Order of two Bloch levels at M in a hexagonal lattice with plane group p31m

A particle in the infinite continuum has H = −∇² + V, with

V = 0.5 C₁ − 0.2 C₂ − 0.3 C₃ + 0.1 C₄
C₁ = cos x + cos y + cos(x − y)
C₂ = sin(2x − y) − sin(x − 2y) − sin(x + y)
C₃ = cos 2x + cos 2y + cos(2x − 2y)
C₄ = sin(3x − 2y) + sin(3x − y) − sin(2x − 3y) − sin(2x + y) − sin(x − 3y) − sin(x + 2y)

The coordinates are the phases bᵢ·r of the cell's reciprocal basis, so ∇² = ∂x² + ∂x∂y + ∂y², with energies in units of ħ²b₁²/2m. Reciprocal vectors G = (h, j) have integer entries, and |G|² = h² + hj + j².

At Bloch vector k = (1/2, 0), sector A is even under (x, y) → (−x, −x + y). Sector B is odd under (−x, −x + y). Bound their lowest levels, E_A and E_B, and Δ = E_B − E_A.

Bounds are rounded outwards (lower ones down, upper ones up), and each term in a sum's upper bound is rounded up. Percentages, and bounds on Δ for this V, come from the printed numbers.

Term by term V ≥ −(0.5×3 + 0.2×3 + 0.3×3 + 0.1×6) = −3.6, and subdividing the cell proves V ≥ v = −1.7.

Sector A has symmetrized waves of kinetic energy 0.25, 0.75, 0.75, …, of which 15 are needed.

function | kinetic energy t | mean square
f₁ = cos(x/2) | 0.25 | 1/2
f₂ = cos(x/2 − y) | 0.75 | 1/2
f₃ = cos(3x/2 − y) + cos(x/2 + y) | 1.75 | 1
f₄ = sin(3x/2 − y) − sin(x/2 + y) | 1.75 | 1
f₅ = cos(3x/2) | 2.25 | 1/2
f₆ = cos(3x/2 − 2y) + cos(x/2 − 2y) | 3.25 | 1
f₇ = sin(3x/2 − 2y) + sin(x/2 − 2y) | 3.25 | 1
f₈ = sin(5x/2 − y) − sin(3x/2 + y) | 4.75 | 1
f₉ = cos(5x/2 − 2y) + cos(x/2 + 2y) | 5.25 | 1
f₁₀ = sin(5x/2 − 2y) − sin(x/2 + 2y) | 5.25 | 1
f₁₁ = cos(5x/2) | 6.25 | 1/2
f₁₂ = sin(3x/2 − 3y) | 6.75 | 1/2
f₁₃ = sin(5x/2 − 3y) + sin(x/2 − 3y) | 7.75 | 1
f₁₄ = sin(7x/2 − 2y) − sin(3x/2 + 2y) | 9.25 | 1
f₁₅ = sin(7x/2 − y) − sin(5x/2 + y) | 9.75 | 1

C₁f₁ = (1/2) f₁ + f₂ + (1/2) f₃ + (1/2) f₅
C₂f₁ = (1/2) f₄ − (1/2) f₇ + (1/2) f₈
C₃f₁ = (1/2) f₅ + (1/2) f₆ + (1/2) f₉ + (1/2) f₁₁
C₄f₁ = (1/2) f₈ + (1/2) f₁₀ − f₁₂ − (1/2) f₁₃ + (1/2) f₁₄ + (1/2) f₁₅
Vf₁ = 0.25 f₁ + 0.5 f₂ + 0.25 f₃ − 0.1 f₄ + 0.1 f₅ − 0.15 f₆ + 0.1 f₇ − 0.05 f₈ − 0.15 f₉ + 0.05 f₁₀ − 0.15 f₁₁ − 0.1 f₁₂ − 0.05 f₁₃ + 0.05 f₁₄ + 0.05 f₁₅

So f₁ has energy θ = 0.25 + 0.25 = 0.5, and squared couplings (after normalization) w₂ = 0.5² = 0.25, w₃ = 0.25²×2 = 0.125, w₄ = 0.1²×2 = 0.02, w₅ = 0.1² = 0.01, w₆ = 0.15²×2 = 0.045, w₇ = 0.1²×2 = 0.02, w₈ = 0.05²×2 = 0.005, w₉ = 0.15²×2 = 0.045, w₁₀ = 0.05²×2 = 0.005, w₁₁ = 0.15² = 0.0225, w₁₂ = 0.1² = 0.01, w₁₃ = 0.05²×2 = 0.005, w₁₄ = 0.05²×2 = 0.005 and w₁₅ = 0.05²×2 = 0.005. W = V − v is nonnegative with mean 1.95 in f₁, so Cauchy–Schwarz gives W ≥ |Wf₁⟩⟨Wf₁|/⟨f₁, Wf₁⟩ (Aronszajn). This rank-one term lifts the lowest level of −∇² + v from −1.45 to at least E, for any E between that and the next level, −0.95, at which Σ w/(t + v − E) ≤ 1.95²/(E + 1.45) − 1.95. At E = −1 the left side is 0.25/0.05 + 0.145/1.05 + 0.01/1.55 + 0.065/2.55 + 0.005/4.05 + 0.05/4.55 + 0.0225/5.55 + 0.01/6.05 + 0.005/7.05 + 0.005/8.55 + 0.005/9.05 ≤ 5.000 + 0.139 + 0.007 + 0.026 + 0.002 + 0.011 + 0.005 + 0.002 + 0.001 + 0.001 + 0.001 = 5.195 and the right is at least 6.5, so E_A ≥ −1. V averages 0 in f₂, so f₁ + u f₂ has energy (0.5 + u + 0.75 u²)/(1 + u²), and u = −0.78 gives E_A ≤ 0.11.

Sector B starts at t = 0.25, 1.75, 1.75, …, of which 13 are needed.

function | t | mean square
g₁ = sin(x/2) | 0.25 | 1/2
g₂ = cos(3x/2 − y) − cos(x/2 + y) | 1.75 | 1
g₃ = sin(3x/2 − y) + sin(x/2 + y) | 1.75 | 1
g₄ = sin(3x/2) | 2.25 | 1/2
g₅ = cos(3x/2 − 2y) − cos(x/2 − 2y) | 3.25 | 1
g₆ = sin(3x/2 − 2y) − sin(x/2 − 2y) | 3.25 | 1
g₇ = cos(5x/2 − y) − cos(3x/2 + y) | 4.75 | 1
g₈ = cos(5x/2 − 2y) − cos(x/2 + 2y) | 5.25 | 1
g₉ = sin(5x/2 − 2y) + sin(x/2 + 2y) | 5.25 | 1
g₁₀ = sin(5x/2) | 6.25 | 1/2
g₁₁ = cos(5x/2 − 3y) − cos(x/2 − 3y) | 7.75 | 1
g₁₂ = cos(7x/2 − 2y) − cos(3x/2 + 2y) | 9.25 | 1
g₁₃ = cos(7x/2 − y) − cos(5x/2 + y) | 9.75 | 1

C₁g₁ = −(1/2) g₁ + (1/2) g₃ + (1/2) g₄
C₂g₁ = (1/2) g₂ + (1/2) g₅ − (1/2) g₇
C₃g₁ = −(1/2) g₄ − (1/2) g₆ + (1/2) g₉ + (1/2) g₁₀
C₄g₁ = (1/2) g₇ + (1/2) g₈ + (1/2) g₁₁ − (1/2) g₁₂ − (1/2) g₁₃
Vg₁ = −0.25 g₁ − 0.1 g₂ + 0.25 g₃ + 0.4 g₄ − 0.1 g₅ + 0.15 g₆ + 0.15 g₇ + 0.05 g₈ − 0.15 g₉ − 0.15 g₁₀ + 0.05 g₁₁ − 0.05 g₁₂ − 0.05 g₁₃

Here θ = 0.25 − 0.25 = 0, and w₂ = 0.1²×2 = 0.02, w₃ = 0.25²×2 = 0.125, w₄ = 0.4² = 0.16, w₅ = 0.1²×2 = 0.02, w₆ = 0.15²×2 = 0.045, w₇ = 0.15²×2 = 0.045, w₈ = 0.05²×2 = 0.005, w₉ = 0.15²×2 = 0.045, w₁₀ = 0.15² = 0.0225, w₁₁ = 0.05²×2 = 0.005, w₁₂ = 0.05²×2 = 0.005 and w₁₃ = 0.05²×2 = 0.005. Now W has mean 1.45, and E = −0.41 lies between −1.45 and 0.05. The sum is 0.145/0.46 + 0.16/0.96 + 0.065/1.96 + 0.045/3.46 + 0.05/3.96 + 0.0225/4.96 + 0.005/6.46 + 0.005/7.96 + 0.005/8.46 ≤ 0.316 + 0.167 + 0.034 + 0.014 + 0.013 + 0.005 + 0.001 + 0.001 + 0.001 = 0.552, against 1.45²/1.04 − 1.45 ≥ 0.571, so E_B ≥ −0.41. V averages 0.15 in g₃, so g₁ + u g₃ has energy (u + 3.8 u²)/(1 + 2 u²), and u = −0.13 gives E_B ≤ −0.06.

So far −0.52 ≤ Δ ≤ 0.94, which leaves the order open. Now let P project on a sector's n functions of least kinetic energy, listed above or not. Ritz's upper bound ignores the rest. Schur's lower bound keeps the couplings to them, but lowers V to −1.7 among them. Aronszajn's lowers W = V + 1.7 ≥ 0 to WP(PWP)⁻¹PW, and also bounds the second level, which Temple's inequality needs.

sector | n | Ritz (upper) | Schur | Aronszajn | Temple | (upper − best lower)/splitting | time
A | 1 | 0.50 | −1.13 | −1.00 | no bound | 946% | 3 ms
A | 3 | 0.11 | −0.34 | −0.21 | no bound | 202% | 4 ms
A | 8 | 0.011 | −0.030 | −0.027 | −0.554 | 24% | 4 ms
A | 19 | −0.0189 | −0.0210 | −0.0209 | −0.0741 | 1.3% | 5 ms
A | 45 | −0.0206638 | −0.0206664 | −0.0206664 | −0.0208421 | 0.0016% | 8 ms
B | 1 | 0.00 | −0.49 | −0.41 | −10.06 | 258% | 3 ms
B | 3 | −0.07 | −0.30 | −0.26 | −0.50 | 120% | 4 ms
B | 8 | −0.154 | −0.188 | −0.185 | −0.243 | 20% | 5 ms
B | 19 | −0.17898 | −0.17933 | −0.17932 | −0.18163 | 0.21% | 6 ms
B | 43 | −0.1792871 | −0.1792887 | −0.1792887 | −0.1793099 | 0.0010% | 7 ms

Hence −0.1586249 ≤ Δ ≤ −0.1586207, and B is lower. Among all the levels at this k (uncertified), E_A is band 2 and E_B is band 1.

First-order perturbation theory gives Δ = −0.5. Second order gives 0.5 − 0.25/0.5 − 0.145/1.5 − 0.01/2 − 0.065/3 − 0.005/4.5 − 0.05/5 − 0.0225/6 − 0.01/6.5 − 0.005/7.5 − 0.005/9 − 0.005/9.5 ≈ −0.141 for A, which is provably too low, by about 76% of |Δ|. For B it gives 0 − 0.145/1.5 − 0.16/2 − 0.065/3 − 0.045/4.5 − 0.05/5 − 0.0225/6 − 0.005/7.5 − 0.005/9 − 0.005/9.5 ≈ −0.224, which is provably too low, by about 28% of |Δ|.

With λV in place of V, the two unrounded second-order sums predict Δ ≈ −0.5 λ + 0.41765 λ².

λ | predicted | certified Δ
−1 | 0.918 | [0.570, 0.571]
0.25 | −0.0989 | [−0.0959, −0.0958]
0.5 | −0.146 | [−0.140, −0.139]
1 | −0.0824 | [−0.159, −0.158]
2 | 0.671 | [−0.137, −0.136]
4 | 4.68 | [−0.0654, −0.0653]